Three lower bounds compared for a quartic-plus-octic potential on the line

A particle on the line has H = −d²/dx² + V with V = x⁸/4 + x⁴ (ħ²/2m = 1). E₀ is its lowest energy. Bound E₀ by a solvable potential, by a factorization and by Temple's inequality.

Bounds are rounded outwards (lower ones down, upper ones up), and energy variances are rounded up. Gaps, percentages and ratios of misses come from the rounded numbers as printed.

The ground state has no node, so work among even states. By symmetry all formulas are written for x > 0.

The harmonic potential V₀ = x² has levels eₙ = 4n + 1. Since
  V − V₀ + 1/4 = x⁸/4 + x⁴ − x² + 1/4 = (x² − 1/2)² + x⁸/4 ≥ 0
min–max gives E₀ ≥ 1 − 1/4 = 3/4.

For real W(x), integrating ‖ψ′ + Wψ‖² by parts gives H = A†A + U, with A = d/dx + W and U = V + W′ − W² (W(0) = 0 leaves no boundary term). As A†A ≥ 0, E₀ ≥ inf U, and a number lies under U if the difference can be written with no negative term. With W = bx³ + ax, U = x⁸/4 − b²x⁶ + (1 − 2ab)x⁴ + (3b − a²)x² + a, and inf U is largest near a = 1.16 and b = 0.505. For W = x³/2 + 23x/20,
  W′ = 3x²/2 + 23/20 and W² = x⁶/4 + 23x⁴/20 + 529x²/400
  U = x⁸/4 − x⁶/4 − 3x⁴/20 + 71x²/400 + 23/20
  U − 23/20 = x⁸/4 − x⁶/4 − 3x⁴/20 + 71x²/400 = x²(x² − 1)²(x²/4 + 7/44) + (1/11)x²(x² − 9/20)² ≥ 0
so E₀ ≥ 23/20 = 1.15.

Let E₁ be the next level in this sector. The harmonic potential V₀ = 4x² has levels eₙ = 2(4n + 1). Since
  V − V₀ + 3 = x⁸/4 + x⁴ − 4x² + 3 = (x² − 1)²(x⁴/4 + x²/2 + 3/4) + (x² − 3/2)² ≥ 0
min–max gives E₁ ≥ 10 − 3 = 7. If E₁ ≥ ρ, then (H − E₀)(H − ρ) ≥ 0, so a state of mean energy η < ρ and variance σ² gives Temple's bounds η − σ²/(ρ − η) ≤ E₀ ≤ η.

For ψ = φ = e^(−5x²/4), (H − 5/2)ψ = (x⁸/4 + x⁴ − 25x²/4)φ. Averaging over the normalized φ², ⟨xⁿ⁺²⟩/⟨xⁿ⟩ = (n + 1)/5, so ⟨x²⟩ = 1/5, ⟨x⁴⟩ = 3/25, ⟨x⁶⟩ = 3/25, ⟨x⁸⟩ = 21/125, ⟨x¹⁰⟩ = 189/625, ⟨x¹²⟩ = 2079/3125 and ⟨x¹⁶⟩ = 81081/15625. Then
  (ψ, (H − 5/2)ψ) = ⟨x⁸/4 + x⁴ − 25x²/4⟩ = 21/500 + 3/25 − 5/4 = −136/125
  ‖(H − 5/2)ψ‖² = ⟨x¹⁶/16 + x¹²/2 − 25x¹⁰/8 + x⁸ − 25x⁶/2 + 625x⁴/16⟩ = 81081/250000 + 2079/6250 − 189/200 + 21/125 − 3/2 + 75/16 = 383433/125000
so η = 5/2 − 136/125 = 353/250 and σ² = 383433/125000 − (136/125)² < 1.89. Thus E₀ ≥ 353/250 − 1.89/(7 − 353/250) > 1.073.

So 1.150 ≤ E₀ ≤ 1.412, a gap of 22% of the zero-point energy. Numerically (uncertified) E₀ ≈ 1.2085. On the same scale the lower bounds 0.750, 1.150 and 1.073 miss it by 38%, 4.8% and 11%, and the upper by 17%. Here the factorization comes 0.1355/0.0585 ≈ 2.3 times closer than Temple's inequality.